Onsager's bound for Dy³⁵⁺

In atomic units and in the continuum, 31 electrons around a fixed charge 66 have H = Σ (pᵢ²/2 − 66/rᵢ) + Σ 1/rᵢⱼ, with 465 pairs. Bound the lowest energy E.

Final and intermediate bounds are rounded outwards (lower ones down, upper ones up), with their coefficients rounded in the safe direction. Gaps and percentages come from the printed numbers.

1. Bare shells. The repulsion is positive and can be dropped. The levels −2178/n², with 2n² places each, fill as 2, 8, 18, 3, so E ≥ −2178·(2 + 8/4 + 18/9 + 3/16) = −107811/8 ≥ −13477.

2. Screened shells. Let v = δ/(e^(δr) − 1). Lowering the centrifugal 1/r² to v² + δv makes −66v solvable (Eckart), with levels −(66/n − nδ/2)²/2 for all ℓ < n. Once n²δ ≥ 132 a level counts as 0, which is higher. Their filled sum is at least
S = −(66 − δ/2)² − 4(33 − δ)² − 9(22 − 3δ/2)² = −13068 + 924δ − 49δ²/2, if δ ≥ 33/4, which unbinds n = 4 and leaves 3 of the 31 at zero energy.
A cloud with potential Q(1/r − v) turns p²/2 − 66/r into Q/66 of the screened operator plus 1 − Q/66 of the bare one, and each is filled separately.

3. Onsager's inequality. The kernel (1 − e^(−μr))/r < 1/r is positive definite, and completing its square about a potential u(r)/r with u(0) = 0 gives Σ 1/rᵢⱼ ≥ Σ u(rᵢ)/rᵢ − ½∫(u′² + u″²/μ²)dr − 31μ/2. For u = Q(1 − rv) the integral term is Q²(δ + δ³/(5μ²))(15 − π²)/36, and (15 − π²)/36 < 1/7. The best μ/δ is near (4Q²/1085)^(1/3). Here and below, the rows show the best Q from a scan of integers, and a few others.
Q = 15, μ = 0.94δ: E ≥ (5/22)S − (17/22)·13477 − (225/7 + 225/(35·0.94²) + 31·0.94/2)δ ≥ −13385 + 156.0δ − 5.569δ², at least −12293 for δ = 14.
Q = 23, μ = 1.2δ: E ≥ (23/66)S − (43/66)·13477 − (529/7 + 529/(35·1.2²) + 31·1.2/2)δ ≥ −13335 + 217.3δ − 8.538δ², at least −11954 for δ = 13.
Q = 31, μ = 1.5δ: E ≥ (31/66)S − (35/66)·13477 − (961/7 + 961/(35·1.5²) + 31·1.5/2)δ ≥ −13285 + 261.2δ − 11.51δ², at least −11805 for δ = 11.
Q = 34, μ = 1.6δ: E ≥ (17/33)S − (16/33)·13477 − (1156/7 + 1156/(35·1.6²) + 31·1.6/2)δ ≥ −13267 + 273.1δ − 12.63δ², at least −11792 for δ = 11.

4. A trial state. For this bound, take the filling 1s² 2p⁶ 2s² 3d¹⁰ 3s² 3p⁶ 4f³, which needn't be the atom's own. Average over determinants and drop exchange. By Newton's theorem each pair repels by at most ⟨1/r⟩ of its later member, so each subshell sees a point charge Z* and can be hydrogenic. Within a nodeless one there is a further factor 1 − C(4n, 2n)/16ⁿ, at most 5/8 for 1s, 0.73 for 2p, 0.78 for 3d and 0.81 for 4f. Some combination of hydrogenic 2p and 3p is orthogonal to the 2p already chosen, and serves as 3p with energy at most −Z*²/18; likewise for 2s and 3s.
1s²: Z* = 66 − 5/16 = 65.6875, energy −2·65.6875²/2 ≤ −4314
2p⁶: Z* = 66 − 2 − 2.5·0.73 = 62.175, energy −6·62.175²/8 ≤ −2899
2s²: Z* = 66 − 8 − 0.5 = 57.5, energy −2·57.5²/8 ≤ −826
3d¹⁰: Z* = 66 − 10 − 4.5·0.78 = 52.49, energy −10·52.49²/18 ≤ −1530
3s²: Z* = 66 − 20 − 0.5 = 45.5, energy −2·45.5²/18 ≤ −230
3p⁶: Z* = 66 − 22 − 2.5 = 41.5, energy −6·41.5²/18 ≤ −574
4f³: Z* = 66 − 28 − 0.81 = 37.19, energy −3·37.19²/32 ≤ −129
The sum gives E ≤ −10502.

Result: −11792 ≤ E ≤ −10502. Relative to the trial state's total binding, 10502, the gaps are 28.3% (no repulsion) and 12.3% (Onsager). Screening with Q = 34 closes 56.6% of the first gap.

Uncertified slack: at Q = 34 and δ = 11 the true one-particle levels are 1s² −1998.8, 2s² −388.3, 2p⁶ −383.3, 3s² −121.0, 3p⁶ −117.1, 3d¹⁰ −108.8, 4s² −52.1, 4p¹ −50.0. They sum to about −9261, against (17/33)S − (16/33)·13477 ≈ −9557, so step 2 loses 296. A numerical mean field with exchange gives −10940, which is 438 below the trial bound. That leaves 556 of the gap 1290 to Onsager's step and that estimate's own error.

Rescaling step 1 shows that a state with kinetic energy T has a nuclear attraction of at most 2√(13477T). In the state of energy E, T = −E ≥ 10502 by the virial theorem, and the repulsion is the attraction less 2T. That falls with T here, so ⟨Σ 1/rᵢⱼ⟩ ≤ 2√(13477·10502) − 2·10502 ≤ 2790.

Second case. Onsager's bound for Fr⁵⁶⁺. 31 electrons around a fixed charge 87 have H = Σ (pᵢ²/2 − 87/rᵢ) + Σ 1/rᵢⱼ, with 465 pairs.

1. Bare shells. The levels −7569/(2n²), with 2n² places each, fill as 2, 8, 18, 3, so E ≥ −(7569/2)·(2 + 8/4 + 18/9 + 3/16) = −749331/32 ≥ −23417.

2. Screened shells. Their filled sum is at least
S = −(87 − δ/2)² − 4(87/2 − δ)² − 9(29 − 3δ/2)² = −22707 + 1218δ − 49δ²/2, if δ ≥ 87/8, which unbinds n = 4 and leaves 3 of the 31 at zero energy.

3. Onsager's inequality. The kernel (1 − e^(−μr))/r < 1/r is positive definite, and completing its square about a potential u(r)/r with u(0) = 0 gives Σ 1/rᵢⱼ ≥ Σ u(rᵢ)/rᵢ − ½∫(u′² + u″²/μ²)dr − 31μ/2. The best μ/δ is near (4Q²/1085)^(1/3).
Q = 15, μ = 0.94δ: E ≥ (5/29)S − (24/29)·23417 − (225/7 + 225/(35·0.94²) + 31·0.94/2)δ ≥ −23295 + 156.0δ − 4.225δ², at least −21856 for δ = 18.
Q = 23, μ = 1.2δ: E ≥ (23/87)S − (64/87)·23417 − (529/7 + 529/(35·1.2²) + 31·1.2/2)δ ≥ −23230 + 217.3δ − 6.478δ², at least −21409 for δ = 17.
Q = 31, μ = 1.5δ: E ≥ (31/87)S − (56/87)·23417 − (961/7 + 961/(35·1.5²) + 31·1.5/2)δ ≥ −23165 + 261.2δ − 8.730δ², at least −21212 for δ = 15.
Q = 35, μ = 1.7δ: E ≥ (35/87)S − (52/87)·23417 − (1225/7 + 1225/(35·1.7²) + 31·1.7/2)δ ≥ −23132 + 276.5δ − 9.857δ², at least −21193 for δ = 14.

4. A trial state.
1s²: Z* = 87 − 5/16 = 86.6875, energy −2·86.6875²/2 ≤ −7514
2p⁶: Z* = 87 − 2 − 2.5·0.73 = 83.175, energy −6·83.175²/8 ≤ −5188
2s²: Z* = 87 − 8 − 0.5 = 78.5, energy −2·78.5²/8 ≤ −1540
3d¹⁰: Z* = 87 − 10 − 4.5·0.78 = 73.49, energy −10·73.49²/18 ≤ −3000
3s²: Z* = 87 − 20 − 0.5 = 66.5, energy −2·66.5²/18 ≤ −491
3p⁶: Z* = 87 − 22 − 2.5 = 62.5, energy −6·62.5²/18 ≤ −1302
4f³: Z* = 87 − 28 − 0.81 = 58.19, energy −3·58.19²/32 ≤ −317
The sum gives E ≤ −19352.

Result: −21193 ≤ E ≤ −19352. Relative to the trial state's total binding, 19352, the gaps are 21.0% (no repulsion) and 9.5% (Onsager). Screening with Q = 35 closes 54.7% of the first gap.

Uncertified slack: at Q = 35 and δ = 14 the true one-particle levels are 1s² −3549.4, 2s² −740.0, 2p⁶ −733.7, 3s² −258.5, 3p⁶ −253.4, 3d¹⁰ −242.8, 4s² −121.2, 4p¹ −118.1. They sum to about −17807, against (35/87)S − (52/87)·23417 ≈ −18203, so step 2 loses 396. A numerical mean field with exchange gives −19994, which is 642 below the trial bound. That leaves 803 of the gap 1841 to Onsager's step and that estimate's own error.

Third case. Onsager's bound for U⁶¹⁺. 31 electrons around a fixed charge 92 have H = Σ (pᵢ²/2 − 92/rᵢ) + Σ 1/rᵢⱼ, with 465 pairs.

1. Bare shells. The levels −4232/n², with 2n² places each, fill as 2, 8, 18, 3, so E ≥ −4232·(2 + 8/4 + 18/9 + 3/16) = −52371/2 ≥ −26186.

2. Screened shells. Their filled sum is at least
S = −(92 − δ/2)² − 4(46 − δ)² − 9(92/3 − 3δ/2)² = −25392 + 1288δ − 49δ²/2, if δ ≥ 23/2, which unbinds n = 4 and leaves 3 of the 31 at zero energy.

3. Onsager's inequality. The kernel (1 − e^(−μr))/r < 1/r is positive definite, and completing its square about a potential u(r)/r with u(0) = 0 gives Σ 1/rᵢⱼ ≥ Σ u(rᵢ)/rᵢ − ½∫(u′² + u″²/μ²)dr − 31μ/2. The best μ/δ is near (4Q²/1085)^(1/3).
Q = 15, μ = 0.94δ: E ≥ (15/92)S − (77/92)·26186 − (225/7 + 225/(35·0.94²) + 31·0.94/2)δ ≥ −26057 + 156.0δ − 3.995δ², at least −24535 for δ = 20.
Q = 23, μ = 1.2δ: E ≥ (1/4)S − (3/4)·26186 − (529/7 + 529/(35·1.2²) + 31·1.2/2)δ ≥ −25988 + 217.3δ − 6.125δ², at least −24062 for δ = 18.
Q = 31, μ = 1.5δ: E ≥ (31/92)S − (61/92)·26186 − (961/7 + 961/(35·1.5²) + 31·1.5/2)δ ≥ −25919 + 261.2δ − 8.256δ², at least −23854 for δ = 16.
Q = 35, μ = 1.7δ: E ≥ (35/92)S − (57/92)·26186 − (1225/7 + 1225/(35·1.7²) + 31·1.7/2)δ ≥ −25884 + 276.5δ − 9.321δ², at least −23834 for δ = 15.

4. A trial state.
1s²: Z* = 92 − 5/16 = 91.6875, energy −2·91.6875²/2 ≤ −8406
2p⁶: Z* = 92 − 2 − 2.5·0.73 = 88.175, energy −6·88.175²/8 ≤ −5831
2s²: Z* = 92 − 8 − 0.5 = 83.5, energy −2·83.5²/8 ≤ −1743
3d¹⁰: Z* = 92 − 10 − 4.5·0.78 = 78.49, energy −10·78.49²/18 ≤ −3422
3s²: Z* = 92 − 20 − 0.5 = 71.5, energy −2·71.5²/18 ≤ −568
3p⁶: Z* = 92 − 22 − 2.5 = 67.5, energy −6·67.5²/18 ≤ −1518
4f³: Z* = 92 − 28 − 0.81 = 63.19, energy −3·63.19²/32 ≤ −374
The sum gives E ≤ −21862.

Result: −23834 ≤ E ≤ −21862. Relative to the trial state's total binding, 21862, the gaps are 19.8% (no repulsion) and 9.0% (Onsager). Screening with Q = 35 closes 54.4% of the first gap.

Uncertified slack: at Q = 35 and δ = 15 the true one-particle levels are 1s² −3980.2, 2s² −837.7, 2p⁶ −830.9, 3s² −297.5, 3p⁶ −292.0, 3d¹⁰ −280.5, 4s² −141.7, 4p¹ −138.3. They sum to about −20195, against (35/92)S − (57/92)·26186 ≈ −20631, so step 2 loses 436. A numerical mean field with exchange gives −22551, which is 689 below the trial bound. That leaves 847 of the gap 1972 to Onsager's step and that estimate's own error.